Temple and Schur bounds for Mn₂Fe₂ as a three-armed star

Sites 1, 3 are Mn²⁺ (s = 5/2); sites 2, 4 are Fe³⁺ (s = 5/2). H = Σ J Sᵢ·Sⱼ over 3 bonds (model values, cm⁻¹):
J = 4 on 1–2
J = 3 on 1–4
J = 2 on 1–3
Bound E(S), the lowest energy of total spin S, and find the ground state's spin.

Bounds are rounded outwards (lower ones down, upper ones up), and the squared elements w and the terms of Schur's sum are rounded up. Errors and differences come from the printed numbers.

With S(…) summing spins, H is H₀ = 3 S₁·S(2,3,4) plus V = S₁·S₂ − S₁·S₃. If S(2,4) and S(2,3,4) have spins a and b, H₀ has Kambe's levels ε = −1.5 b(b+1) + 1.5 S(S+1) − 13.125. Piece by piece,
  S₁·S₂ ≥ −(5/2)×(5/2 + 1) = −8.75
  −S₁·S₃ ≥ −(5/2)×(5/2) = −6.25
So V ≥ −8.75 − 6.25 = −15.

By Weyl, a sector's nth level is at least its nth ε − 15; ρ is this bound for n = 2. Its first Kambe state has ⟨H⟩ = η ≥ E, where each bond of V adds J × projection factors × the dot product of the groups it joins. V's squared elements w to other states follow from 6j symbols, and only nonzero ones are listed. Temple gives E ≥ η − Σw/(ρ − η) if η < ρ. The Schur complement gives E ≥ L if L < ρ and Σ w/(ε − 15 − L) ≤ η − L.

S = 5, 21 multiplets: (a, b) = (5, 15/2) at ε = −63.75, (4, 13/2) at −41.25, (5, 13/2) at −41.25, (3, 11/2) at −21.75, …
  η = −63.75 + 1×(1/3)×(−85/4) − 1×(1/3)×(−85/4) = −63.75, and ρ = −56.25.
  To (4, 13/2) at −41.25: w < 2.381
  To (5, 13/2) at −41.25: w = (1 + 2×1)²×50/63 < 7.143
  Temple: E ≥ −63.75 − 9.524/7.5 ≥ −65.020.
  Schur: L = −64.857 works, as 2.381/8.607 + 7.143/8.607 ≤ 0.2767 + 0.83 = 1.1067 ≤ 1.107.

S = 4, 24 multiplets: (a, b) = (4, 13/2) at ε = −56.25, (5, 13/2) at −56.25, (3, 11/2) at −36.75, (4, 11/2) at −36.75, …
  η = −56.25 + 1×(4/13)×(−75/4) − 1×(5/13)×(−75/4) = −1425/26, between −54.8077 and −54.8076. The lowest ε is degenerate, so Weyl's E ≥ −71.25 stands.

S = 3, 24 multiplets: (a, b) = (3, 11/2) at ε = −48.75, (4, 11/2) at −48.75, (5, 11/2) at −48.75, (2, 9/2) at −32.25, …
  η = −48.75 + 1×(3/11)×(−65/4) − 1×(5/11)×(−65/4) = −2015/44, between −45.7955 and −45.7954. The lowest ε is degenerate, so Weyl's E ≥ −63.75 stands.

S = 6, 15 multiplets: (a, b) = (5, 15/2) at ε = −45.75, (4, 13/2) at −23.25, (5, 13/2) at −23.25, (3, 11/2) at −3.75, …
  η = −45.75 + 1×(1/3)×(−61/4) − 1×(1/3)×(−61/4) = −45.75, and ρ = −38.25.
  To (4, 13/2) at −23.25: w < 4.453
  To (5, 13/2) at −23.25: w = (1 + 2×1)²×187/126 < 13.36
  Temple: E ≥ −45.75 − 17.813/7.5 ≥ −48.126.
  Schur: L = −47.646 works, as 4.453/9.396 + 13.36/9.396 ≤ 0.474 + 1.4219 = 1.8959 ≤ 1.896.

Diagonalization certifies −64.18056 ≤ E(5) ≤ −64.18055. Errors from that upper end, relative to η − E ≈ −63.75 + 64.18055 = 0.43055, with Schur and Ritz keeping the lowest Kambe states exactly:
  Weyl: ≥ −78.75 (3384%)
  Temple: ≥ −65.020 (195%)
  1 state: ≥ −64.857 (157%), ≤ −63.75 (100%)
  3 states: ≥ −64.1880 (1.7%), ≤ −64.166 (3.4%)
  6 states: ≥ −64.18066 (0.026%), ≤ −64.18024 (0.072%)

For other spins Weyl gives E(2) ≥ −56.25 from (2, 9/2), E(1) ≥ −48.75 from (1, 7/2), E(0) ≥ −41.25 from (0, 5/2), and no less for the rest. That leaves S = 4 and 5 open. With every sector diagonalized, E(5) ≤ −64.18055 and any other spin has E ≥ −58.5677, so 5 is lowest, by at least 5.61285 cm⁻¹.